Two-sided bounds on the π ionization energies of 4-nitrophenol

4-Nitrophenol, C₆H₅NO₃, has the SMILES Oc1ccc([N+](=O)[O-])cc1, whose order numbers its heavy atoms. It is held planar, with these (y, z) in Å: O1 (−0.12, 3.00), C2 (−0.06, 1.65), C3 (1.16, 0.95), C4 (1.17, −0.44), C5 (−0.05, −1.12), N6 (−0.04, −2.59), O7 (1.05, −3.16), O8 (−1.13, −3.16), C9 (−1.27, −0.44), C10 (−1.27, 0.94), H on O1 (0.77, 3.37). The other hydrogens lie on the outer bisectors, with C–H = 1.09 Å. Ĥ is the Coulomb Hamiltonian of 8 of its 12 valence π electrons (64 electrons in all are frozen) in 8 orbitals: π₃² π₄² π₅² π₆² of Hartree–Fock (RHF) in 6-31G, and the 4 virtual π combinations closest to the STO-3G space. Its rounded integrals define a finite-basis problem, not the continuum one. Energies are in eV, with totals counted from E(RHF) = −508.797 Eh. The Fock levels are π₃ −14.23 (22% on C5), π₄ −12.07 (50% each on O7 and O8), π₅ −10.45 (29% on C3), π₆ −9.79 (29% on C5), π₇ 2.42 (30% on N6), π₈ 5.21, π₉ 5.90 (28% on C2) and π₁₀ 11.34. Percentages are uncertified weights of orbitals on atoms and, below, of vectors in excitations i → a of the RHF determinant (only the largest are listed).

ψ is the lowest of 1764 ¹A′ states (in Cs). Bound the vertical ionization energies I₁ ≤ I₂ ≤ …, counted within each symmetry, to ²A″ states of C₆H₅NO₃⁺ in the same orbitals, with trial spaces of up to n + 1 holes and n particles (1h, 2h1p, …) and sharp floors under higher levels. Bounds are rounded outwards. Widths are taken from the printed bounds; other table entries, intermediate steps and diagnostics use unrounded values.

As exceptions, the intervals for I + ε and comparisons between bounds come from the printed numbers. In the tables, the Ritz value θ₁ is an upper bound, and so is rounded up.

A converged Temple bound fixes ψ's energy at −2.5616. Counted from there, Ritz values θ_j are upper bounds on I_j. Let W be the Gram matrix of their residuals, with W₁₁ = σ₁². Let β_m be level m + 1, rounded down after an untimed diagonalization and proved by a Cholesky factorization, so that I_(m+1) ≥ β_m. If θ_m < β_m, the eigenvalues of the m×m matrix θ_j δ_jk − W_jk/√((β_m − θ_j)(β_m − θ_k)) are lower bounds on I₁ to I_m (Lehmann; Temple for m = 1).

²A″ has 2352 states, beginning with 84% π₆ hole, 83% π₅ hole, 55% π₄ hole and 68% π₃ hole, and β₁ = 10.29, β₂ = 11.15 and β₃ = 12.87. The bare π₆ hole has θ = 9.785 + 2.562, and 22% of its variance is from 2h1p terms; its largest part is 20% π₄² π₆ → π₇². At 4h3p, θ₁ = 9.591, θ₂ = 10.381, W₁₁ = 3.957, W₂₂ = 3.473 and |W₁₂| = 0.06254. Temple gives I₁ ≥ 9.591 − 3.957/(10.29 − 9.591) > 3.92. For m = 2 the diagonal is 9.591 − 3.957/1.559 = 7.05 and 10.381 − 3.473/0.769 = 5.86, and the coupling 0.06254/√(1.559×0.769) = 0.0571, so I₁ ≥ 5.85 and I₂ ≥ 7.05.
space | size | ms | θ₁ | σ₁ | I₁ ≥ (m = 1) | I₁ ≥ (m = 2) | I₁ ≥ (m = 3) | I₂ without β₁ | I₃ without β₂
1h | 4 | 11 | 12.35 | 7.02 | – | – | – | ≤ 13.02 | ≤ 14.64
2h1p | 68 | 11 | 11.54 | 6.32 | – | – | −279 | [−45.81, 12.24] | [−18.35, 12.76]
3h2p | 412 | 20 | 9.73 | 2.77 | −3.83 | −0.95 | 3.82 | [7.26, 10.52] | [7.44, 11.57]
4h3p | 1176 | 160 | 9.60 | 1.99 | 3.92 | 5.85 | 8.38 | [8.97, 10.39] | [9.89, 11.22]
5h4p | 1940 | 700 | 9.494 | 0.510 | 9.167 | 9.336 | 9.416 | [10.202, 10.296] | [11.01, 11.17]
6h5p | 2284 | 1100 | 9.490 | 0.248 | 9.412 | 9.452 | 9.471 | [10.273, 10.292] | [11.146, 11.158]
At 4h3p, m = 3 is 4.7 times as tight as Temple.

The best bounds, including those from β, compare with Koopmans' theorem (ε is the Fock level, as rounded) as follows, for the distinct tabulated levels enclosed to within 2 eV:
state | largest part | I | width/I | Koopmans' −ε | I + ε
1 ²A″ | 84% π₆ hole | [9.471, 9.490] | 0.20% | 9.79 | [−0.319, −0.300]
2 ²A″ | 83% π₅ hole | [10.29, 10.292] | 0.019% | 10.45 | [−0.160, −0.158]
3 ²A″ | 55% π₄ hole | [11.15, 11.158] | 0.072% | 12.07 | [−0.920, −0.912]